Two atoms in a one-dimensional trap with a point barrier

Atoms A and B of masses 2 and 1 move on a continuous line, each in a harmonic trap with ħ = ω = 1, at whose centre sits a fixed point barrier C. Pairs repel by gδ(x − x′), with g(AB) = 5, g(AC) = 0.5 and g(BC) = 10. E is the second level of odd parity.

Bounds are rounded outwards (lower ones down, upper ones up). Gaps come from the printed numbers.

In mass-scaled coordinates this is a plane oscillator, where a pair of reduced mass μ makes a δ line of strength γ = g√μ: 5√(2/3) = 4.0825 for AB, 0.5√2 = 0.70711 for AC and 10√1 = 10.000 for BC. Each ordering fills a wedge of angle φ, with cos²φ = (2/3) × 2/2² = 1/3 (54.736°) for BAC, cos²φ = (2/3) × 1/1² = 2/3 (35.264°) for ABC and φ = 90° for ACB. Free levels are 2, 2, 4, 4, 4, 4, 6, 6, …, and hard cores on all three pairs give 1 + 180°/54.736° in BAC, so 2 ≤ E ≤ 4.289.

In the free states with (1, 0) and (0, 1) quanta along and across AB, √π V = 4.0825 × [[1, 0], [0, 0]] + 0.70711 × [[1/3, 0.4714], [0.4714, 2/3]] + 10.000 × [[2/3, −0.4714], [−0.4714, 1/3]] ≈ [[10.985, −4.381], [−4.381, 3.805]], with eigenvalues 1.731 and 13.059, so first order estimates 2 + 13.059/√π = 9.368, beyond even the hard-core value.

Weinstein weakens each line by letting it act on only n Hermite modes. With G their free resolvent, each negative eigenvalue of 1/γ + G(ε) is a level lifted above ε. Take ε = 3.36 and the mode x exp(−x²/2), which leaves 1.86 for the motion across. On one line G = Γ(−0.68)/2Γ(−0.18) = 0.3239. Between lines whose directions differ by θ, √π G = Σⱼ C(2j, j) 4⁻ʲ cos²ʲ⁻¹θ (cos²θ − 2j sin²θ)/(2j + 2 − ε):
AB and AC, θ = 54.736°: √(1/3) × [−1/1.36 − (1/2)/0.64 − (7/24)/2.64 − (55/432)/4.64 − (175/3456)/6.64 + …], so the whole series gives G = −0.5424
AB and BC, θ = 35.264°: √(2/3) × [−1/1.36 − (1/6)/2.64 − (5/27)/4.64 − (35/216)/6.64 + …], so G = −0.4160
AC and BC, θ = 180° − 90.000°: G = 0 at a right angle.
On AB, AC and BC, 1/γ + G = [[0.2449 + 0.3239, −0.5424, −0.4160], [−0.5424, 1.4142 + 0.3239, 0], [−0.4160, 0, 0.1000 + 0.3239]], with eigenvalues −0.0042, 0.768 and 1.97. Of two free levels under 3.36, one can stay, so E ≥ 3.36. At 3.41, [[0.623, −0.556, −0.405], [−0.556, 1.793, 0], [−0.405, 0, 0.478]] lifts zero of two, too few.

Rayleigh–Ritz with polynomials in each wedge's polar coordinates gives upper bounds. Gaps are relative to the shift from 2, about 1.47.
n | trial functions | lower | upper | gap | time
1 | hard cores | 3.36 | 4.29 | 63% | 70 ms
2 | 18 | 3.465 | 3.503 | 2.6% | 70 ms
4 | 60 | 3.46991 | 3.47039 | 0.033% | 90 ms
8 | 126 | 3.470263 | 3.470317 | 0.0037% | 0.14 s
16 | 270 | 3.4703077 | 3.4703159 | 0.00056% | 0.31 s
32 | 432 | 3.4703144 | 3.4703158 | 9.5×10⁻⁵% | 1.1 s
So 3.4703144 ≤ E ≤ 3.4703158. Eight modes give 2.892 without AB (whose trial ⟨V⟩ is 0.135), 3.349 without AC (whose trial ⟨V⟩ is 0.115) and 2.983 without BC (whose trial ⟨V⟩ is 0.042).

The same methods enclose the other low levels of this symmetry.
level | free | bounds (lower at n = 8) | all cores hard
lowest | 2 | [2.465879, 2.465953] | 1 + 180°/90.000° ≈ 3.000 in ACB
third | 4 | [4.42315, 4.42337] | 3 + 180°/90.000° ≈ 5.000 in ACB
fourth | 4 | [4.660983, 4.660985] | 1 + 360°/90.000° ≈ 5.000 in ACB
fifth | 4 | [5.352276, 5.352367] | 1 + 180°/35.264° ≈ 6.104 in ABC
sixth | 4 | [5.46744, 5.46759] | 3 + 180°/54.736° ≈ 6.289 in BAC

Scaling all couplings:
g(AB), g(AC), g(BC) | lower at n = 16 | upper
0.5, 0.05, 1 | 2.5548652 | 2.5548663
2.5, 0.25, 5 | 3.2514982 | 3.2515048
10, 1, 20 | 3.6767949 | 3.6768044
50, 5, 100 | 4.1102610 | 4.1102657